Ground-state conditions on ⟨Z⟩ for the spin-1/2 XYZ model in a field on the simple cubic lattice, η = 0.5, Δ = −0.3, h = 1

Spins 1/2 with Pauli matrices X, Y, Z sit on the infinite simple cubic lattice. Its 3D cell has one site (A), and A(1,0,0) is A shifted by (1,0,0) cells. Each cell's three bonds are equivalent, with J = 1: A–A(1,0,0), A–A(0,1,0), A–A(0,0,1).
H = Σ J (XᵢXⱼ + η YᵢYⱼ + Δ ZᵢZⱼ) − h Σ Zᵢ counts each bond once, with η = 0.5, Δ = −0.3 and h = 1. Bound m, the mean of ⟨Z⟩ over the sites, from both sides, for every periodic state that has the least energy per site, e.

Bounds and ranges are rounded outwards (lower ends down, upper ends up). Widths and percentages come from the printed numbers.

Let x be the mean of ⟨XX⟩ over the bonds, y that of ⟨YY⟩ over the bonds, z that of ⟨ZZ⟩ over the bonds and m that of ⟨Z⟩ over the sites. Then e = 3x + 1.5 y − 0.9 z − m. A ground state is stationary, ⟨[H, O]⟩ = 0 for any local O. It is also stable, ⟨P†[H, P]⟩ ≥ 0, as no local operator P can lower its energy (Bratteli–Kishimoto–Robinson). Both conditions are linear in the state, so they survive averaging over symmetries.

Call A site 0 and its neighbours A(1,0,0), A(−1,0,0), A(0,1,0), A(0,−1,0), A(0,0,1), A(0,0,−1) sites 1 to 6. Then
  [H, X₀]/2i = −Y₀ − 0.3 Y₀Z₁ − 0.3 Y₀Z₂ − 0.3 Y₀Z₃ − 0.3 Y₀Z₄ − 0.3 Y₀Z₅ − 0.3 Y₀Z₆ − 0.5 Z₀Y₁ − 0.5 Z₀Y₂ − 0.5 Z₀Y₃ − 0.5 Z₀Y₄ − 0.5 Z₀Y₅ − 0.5 Z₀Y₆
  [H, Y₀]/2i = X₀ + 0.3 X₀Z₁ + 0.3 X₀Z₂ + 0.3 X₀Z₃ + 0.3 X₀Z₄ + 0.3 X₀Z₅ + 0.3 X₀Z₆ + Z₀X₁ + Z₀X₂ + Z₀X₃ + Z₀X₄ + Z₀X₅ + Z₀X₆
For P = aX₀ + ibY₀, stability reads a²(m + 1.8 z − 3y) + 2ab(−1 − 1.8 m) + b²(m + 1.8 z − 6x) ≥ 0 for all real a and b. In particular a = ±b gives −1.6 m + 3.6 z − 3y − 6x − 2 ≥ 0 and 5.6 m + 3.6 z − 3y − 6x + 2 ≥ 0.
Stationarity of Y₀X₁, with equivalent strings merged and A(2,0,0) as site 7 and A(1,1,0) as site 8, is
  0.5 m + x − y + 0.3 ⟨X₀X₁Z₂⟩ + 1.2 ⟨X₀X₁Z₃⟩ − 0.3 ⟨Y₀Y₁Z₇⟩ − 1.2 ⟨Y₀Y₁Z₈⟩ − 0.5 ⟨Y₀Z₁Y₇⟩ − 2⟨Y₀Z₁Y₈⟩ + ⟨Z₀X₁X₂⟩ + 4⟨Z₀X₁X₃⟩ = 0.

Any state bounds e from above. These repeat a unit along the given cell vectors, perhaps with commuting or disjoint gates on top, so that interval arithmetic can evaluate them on the infinite lattice.
optimized unit | repeated by | e ≤
two unentangled spins | (1,1,0) (1,0,1) (0,1,1) | −3.1190
two spins with 6 commuting gates exp(−iθSᶻSᶻ), one a bond, in local axes | (1,1,0) (1,0,1) (0,1,1) | −3.1228
one 16-site cluster | (2,−2,0) (1,1,2) (1,1,−2) | −3.1213
one 16-site cluster joined by four 4-site gates | (2,−2,0) (1,1,2) (1,1,−2) | −3.1223

The matrix ⟨P†Q⟩ over any list of operators is positive semidefinite in every state. A ground state averaged over symmetries keeps its energy, so entries can be equated under translations and 48 point operations, and many vanish or coincide by spin symmetries and time reversal. Optimizing over the remaining entries, or moments, is a semidefinite program, whose dual certificate is verified in interval arithmetic. The list is centred on A, with 1 included, and reach is the sum of an operator's sites' distances from the centre, in bonds. This positivity uses X, Y, Z to reach 2 (75); H's own bond strings to reach 1 (18); other Pauli strings on bonds to reach 1 (36); products of spins two steps apart to reach 2 (297). Stability uses X, Y, Z to reach 2 (75); bond strings to reach 1 (54). The equations come from those short products O of two listed operators whose commutator needs no new moment. Each row minimizes and maximizes m, and also e where no trial energy is assumed.
row | constraints | moments | equations | m | width, of the possible 2 | e | seconds for m
1 | positivity, and e at most the unentangled state's | 367 | 0 | 0.186 to 0.282 | 4.8% | ≥ −3.1238 | 3
2 | positivity, and e at most the best trial state's | 367 | 0 | 0.213 to 0.256 | 2.2% | ≥ −3.1238 | 4
3 | positivity and stationarity, with no trial state | 367 | 9 | −0.969 to 0.974 | 97% | −3.1237 to 3.1677 | 2
4 | row 3, and stability for P on one site | 367 | 9 | −0.969 to 0.974 | 97% | −3.1237 to 0.2778 | 3
5 | row 3, and stability for sums of one-site operators | 427 | 16 | −0.460 to 0.913 | 69% | −3.1237 to −0.2170 | 3
6 | row 5, with bond strings in those sums | 667 | 40 | 0.066 to 0.902 | 42% | −3.1237 to −1.6134 | 4
7 | row 6 without stationarity | 667 | 0 | −0.002 to 0.907 | 45% | −3.1238 to −1.5288 | 4
8 | row 6, and e at most the best trial state's | 667 | 40 | 0.230 to 0.239 | 0.45% | ≥ −3.1237 | 5
9 | row 8 with longer lists | 1721 | 88 | 0.231 to 0.238 | 0.35% | ≥ −3.1235 | 24

A row inherits any bound of a row whose constraints it includes, where that is tighter than its own solve gave. Row 9 takes X, Y, Z to reach 3 (189); H's own bond strings to reach 3 (108) for positivity and X, Y, Z to reach 3 (189) for stability. The trial energy alone (row 2) leaves a window of 0.043, stability and stationarity alone (row 6) leave 0.836, and together (row 8) they leave 0.009. With no wavefunction at all, the conditions prove e ≤ −1.6134, which is weaker than even the unentangled state.

The rows' certificates aren't printed. Row 9 gives the best lower bound on e, and a trial state the best upper one. So −3.1235 ≤ e ≤ −3.1228. Diagonalizing 16 sites with periods (2,−2,0) (1,1,2) (1,1,−2) gives an uncertified −3.1236, which the lower bound rules out for the infinite lattice.
The result is 0.231 ≤ m ≤ 0.238, from row 9. The unentangled state has 0.238, and the best trial state has 0.234. Row 8 also bounds other symmetry-averaged means:
mean | proved range
x | −0.944 to −0.940
y | −0.024 to −0.013
z | 0.033 to 0.044
XX on A–A(1,1,0) (2 steps apart) | 0.940 to 0.945
XX on A–A(2,0,0) (2 steps apart) | 0.940 to 0.945
XX on A–A(1,1,1) (3 steps apart) | −0.946 to −0.939

At other fields, row 6 needs no trial state to give:
h | m | e | width of e's range, relative to its lower end
0.25 | −0.645 to 0.779 | −3.0144 to −0.3939 | 87%
0.5 | −0.539 to 0.837 | −3.0362 to −0.6008 | 80%
0.75 | −0.206 to 0.873 | −3.0726 to −1.0953 | 64%
1.25 | 0.233 to 0.926 | −3.1898 to −2.0236 | 37%
1.5 | 0.334 to 0.943 | −3.2709 to −2.3582 | 28%
2 | 0.467 to 0.965 | −3.4776 to −2.9299 | 16%